Free energy of the four-level solid-on-solid model on the square lattice

The infinite square lattice has a site at each integer (x,y). Bonds join sites that differ by (1,0) or (0,1). Each site has a height h = 0 to 3, with steps gᵢⱼ = |hᵢ − hⱼ|, and eᵢ is 1 at either wall (h = 0 or 3) and 0 between them. The Boltzmann weight has a factor (3/4)^gᵢⱼ for each bond and 2^eᵢ for each site. Z sums these weights on a box of N sites with free boundaries. Bound p = lim (ln Z)/N, which is −βf per site.

Bounds are rounded outwards (lower ones down, upper ones up). Gaps and percentages come from the printed numbers.

Give the states 0, 1, 2, 3 independent probabilities (14/31, 8/31, 5/31, 4/31) on every site. By Gibbs–Bogoliubov, p is at least any state's entropy plus its mean log weight, here 1.2671 + 2.2643 ln(3/4) + (18/31) ln 2, so p ≥ 1.0181.

Order the sites by y, then x, and write the weight as a product of one factor W per site, which depends on that site and on a few earlier ones, its shield. Summing over the last site turns its W into a number R(shield), and so on backwards, so each site multiplies Z by between min R and max R. Moving a positive factor from some sites in one W to their translates in another leaves p unchanged, and can make R more even. Site 0 is the origin, and its shield is the first k of 1, 2, … = (−1,0), (0,−1), (1,−1), (2,−1), (3,−1), (−2,0), (4,−1). Shield states are listed up to reflecting the heights.

With nothing moved, only the sites that interact with site 0 matter.
W = (3/4)^(g₀₁ + g₀₂) · 2^e₀, so R(00) = 2.000 + 0.563 + 0.316 + 0.356 = 3.235, R(01) = R(10) = 1.50000 + 0.75000 + 0.42188 + 0.47461 ≈ 3.146, R(02) = R(13) = 1.1250 + 2×0.5625 + 0.6328 ≈ 2.883, R(03) = 2×0.8438 + 2×0.4219 ≈ 2.531, R(11) = 1.1250 + 1 + 0.5625 + 0.6328 ≈ 3.320, R(12) = 2×0.844 + 2×0.750 = 3.188.
Hence, rounding outwards, 2.531 ≤ e^p ≤ 3.321, and 0.928 ≤ p ≤ 1.201.

At k = 2, move factors from 2 to 0.
W = (3/4)^(g₀₁ + g₀₂) · 2^e₀ · (6/7)^(e₀ − e₂), so R(00) = 2.000 + 0.656 + 0.369 + 0.356 = 3.381, R(01) = 2.864, R(02) = 0.964 + 2×0.563 + 0.542 = 2.632, R(03) = 2.672, R(10) = 3.342, R(11) = 3.069, R(12) = 2.946, R(13) = 3.070.
Hence, rounding outwards, 2.631 ≤ e^p ≤ 3.382, and 0.967 ≤ p ≤ 1.219.

At k = 3, move factors from 1 to 0; 2 to 0 and 1,2 to 0,3.
W = (3/4)^(g₀₁ + g₀₂) · 2^e₀ · (25/26)^(e₀ − e₁) · (27/28)^(e₀ − e₂) · (14/15)^(g₀₃ − g₁₂). The 32 sums run from R(003) = 1.626 + 0.528 + 0.319 + 0.356 = 2.829 to R(000) = 2.0000 + 0.5662 + 0.2973 + 0.2894 ≈ 3.153.
Hence, rounding outwards, 2.829 ≤ e^p ≤ 3.153, and 1.039 ≤ p ≤ 1.149.

At k = 4, move factors from 1 to 0; 2 to 0; 1,2 to 0,3; 1,3 to 0,4 and 2,3 to 1,0.
W = (3/4)^(g₀₁ + g₀₂) · 2^e₀ · (39/40)^(2e₀ − e₁ − e₂) · (25/27)^(g₀₃ − g₁₂) · (55/56)^(g₀₄ − g₁₃) · (59/60)^(g₀₁ − g₂₃). The 128 sums run from R(1113) = 0.922 + 0.965 + 0.503 + 0.499 = 2.889 to R(1021) = 1.3771 + 0.8100 + 0.4752 + 0.4545 ≈ 3.117.
Hence, rounding outwards, 2.888 ≤ e^p ≤ 3.117, and 1.060 ≤ p ≤ 1.137.

Next, arbitrary moved factors are optimized for each side separately, the lower one by a local search. The upper bound is then the Markov entropy decomposition, which replaces the entropy per site by that of a site given its shield. Gaps are relative to Δ = p − 1.0137, the gain over uniformly random states, which is 0.0908 at the midpoint of the best bounds.
k | shield states | p ≥ | p ≤ | gap/Δ | time
2 | 8 | 1.035 | 1.183 | 163% | 0.2 s
3 | 32 | 1.081 | 1.128 | 52% | 0.2 s
4 | 128 | 1.095 | 1.114 | 21% | 0.4 s
5 | 512 | 1.097 | 1.112 | 17% | 0.6 s
6 | 2,048 | 1.1014 | 1.1075 | 6.7% | 7 s
7 | 8,192 | 1.1021 | 1.1068 | 5.2% | 26 s

Adding (1,−1) at k = 3 divides the gap by 3.1, while adding (3,−1) at k = 5 removes 21% of it. The Bethe approximation, 1.0971, lies 5.5% of Δ below the best lower bound. At k = 5, the upper bound is 1.201 with nothing moved, 1.183 with one-site factors and 1.112 with pairs, as with all factors.

The local distribution that attains the k = 7 upper bound has, uncertified, ⟨gᵢⱼ⟩ = 0.971 and ⟨eᵢ⟩ = 0.620, against 1.132 and 0.581 in the product state. With the weight 2^(eᵢ) changed to w^(eᵢ), w = 5/3 gives p ≤ 1.0001 and w = 12/5 gives p ≤ 1.2258. As p is convex in ln w, with slope ⟨eᵢ⟩, chords to p ≥ 1.1021 prove 0.55 ≤ ⟨eᵢ⟩ ≤ 0.68, averaged over sites.